Sums of squares for a spin-½ chain with XIZ, ZIX, XYY, YYX and X terms

Each site n ∈ ℤ has a spin ½, with Pauli matrices Xₙ, Yₙ, Zₙ, and

H = Σₙ [XₙZₙ₊₂ + ZₙXₙ₊₂ + 0.5 (XₙYₙ₊₁Yₙ₊₂ + YₙYₙ₊₁Xₙ₊₂) − 0.5 Xₙ].

Bound the ground-state energy per site, e, by writing H as a constant plus squares.

Bounds are rounded outwards (lower ones down, upper ones up), but values after ≈ are rounded to the nearest. Gaps come from the printed numbers.

Term by term, e ≥ −3.5. Anticommuting terms do better, with a term shared among its translates where that helps: (X₁Z₃ + 0.25X₁Y₂Y₃ + 0.25X₂Y₃Y₄ − 0.5X₃)² = 1.375 and (0.5Z₁X₃ + (1/6)Y₁Y₂X₃ + (1/6)Y₂Y₃X₄ + 0.5Z₃X₅ + (1/6)Y₃Y₄X₅)² = 7/12, so e ≥ −√1.375 − √(7/12) ≥ −1.937.

A square A†A has a nonnegative mean, and a Pauli string's lies in [−1, 1]. Write ≃ for equality once summed over translates.
A = 12 − 4X₃ + 2Z₃ + 6Z₁X₃ + 6Z₃X₅ + 3Y₂Y₃X₄ + 3Y₃Y₄X₅ has A†A = 254 − 48Z₁ − 96X₃ + 48Z₃ + 24X₅ + 144Z₁X₃ + 144Z₃X₅ + 72Y₂Y₃X₄ + 72Y₃Y₄X₅ ≃ 254 − 72X₁ + 288Z₁X₃ + 144Y₁Y₂X₃.
B = 12 − 4X₃ + 2Z₃ + 6X₁Z₃ + 6X₃Z₅ + 3X₁Y₂Y₃ + 3X₂Y₃Y₄ has B†B = 254 + 24X₁ − 96X₃ + 48Z₃ − 48Z₅ + 144X₁Z₃ + 144X₃Z₅ + 72X₁Y₂Y₃ + 72X₂Y₃Y₄ ≃ 254 − 72X₁ + 288X₁Z₃ + 144X₁Y₂Y₃.
The summand of H is then ≃ (1/288) A†A + (1/288) B†B − 127/72, so e ≥ −127/72 ≈ −1.7639.

Matrix-product states of bond dimension χ give e ≤ −1.521 (χ = 2), −1.625 (χ = 4) and −1.628 (χ = 8 to 32). From its unrounded means, the best has ⟨A†A⟩ = 19.45 and ⟨B†B⟩ = 19.45. With their weights these contribute 0.068 + 0.068 = 0.136, which up to rounding is its excess over −127/72. The best product state found has −1.368, which puts the correlation energy at about 0.260. Gaps to −1.628 below are fractions of that.

A semidefinite program finds the best squares built from all strings, of limited length, in a window of sites, with leftover terms of H bounded by their size:

most factors | most sites spanned | window | strings | e ≥ | gap | time
1 | 1 | 4 | 13 | −3.062 | 552% | 0.02 s
1 | 1 | 12 | 37 | −3.047 | 546% | 0.03 s
2 | 2 | 4 | 40 | −2.148 | 200% | 0.04 s
2 | 2 | 10 | 112 | −2.059 | 166% | 0.4 s
2 | 3 | 6 | 100 | −1.691 | 24% | 0.2 s
3 | 3 | 4 | 112 | −2.147 | 200% | 0.2 s
3 | 3 | 6 | 208 | −1.675 | 18% | 3 s
2 | 3 | 10 | 184 | −1.662 | 13% | 3 s

So −1.662 ≤ e ≤ −1.628. The lower bound comes from the row (2, 3, 10), by a separate certificate that is not printed. The row (2, 3, 6) falls from −1.691 to −1.737 when the squares may not use Yₙ anywhere, −1.719 without ZₙZₙ₊₂, −1.716 without XₙXₙ₊₂, −1.707 without Zₙ, −1.702 without YₙXₙ₊₂, −1.702 without XₙYₙ₊₂, −1.700 without Xₙ and −1.693 without ZₙXₙ₊₂. Other strings, which it uses no more than these, were not tested.

uncertified mean | best row's optimum | trial state
XₙZₙ₊₂ | −0.600 | −0.578
ZₙXₙ₊₂ | −0.600 | −0.578
XₙYₙ₊₁Yₙ₊₂ | −0.185 | −0.153
YₙYₙ₊₁Xₙ₊₂ | −0.185 | −0.153
Xₙ | 0.556 | 0.640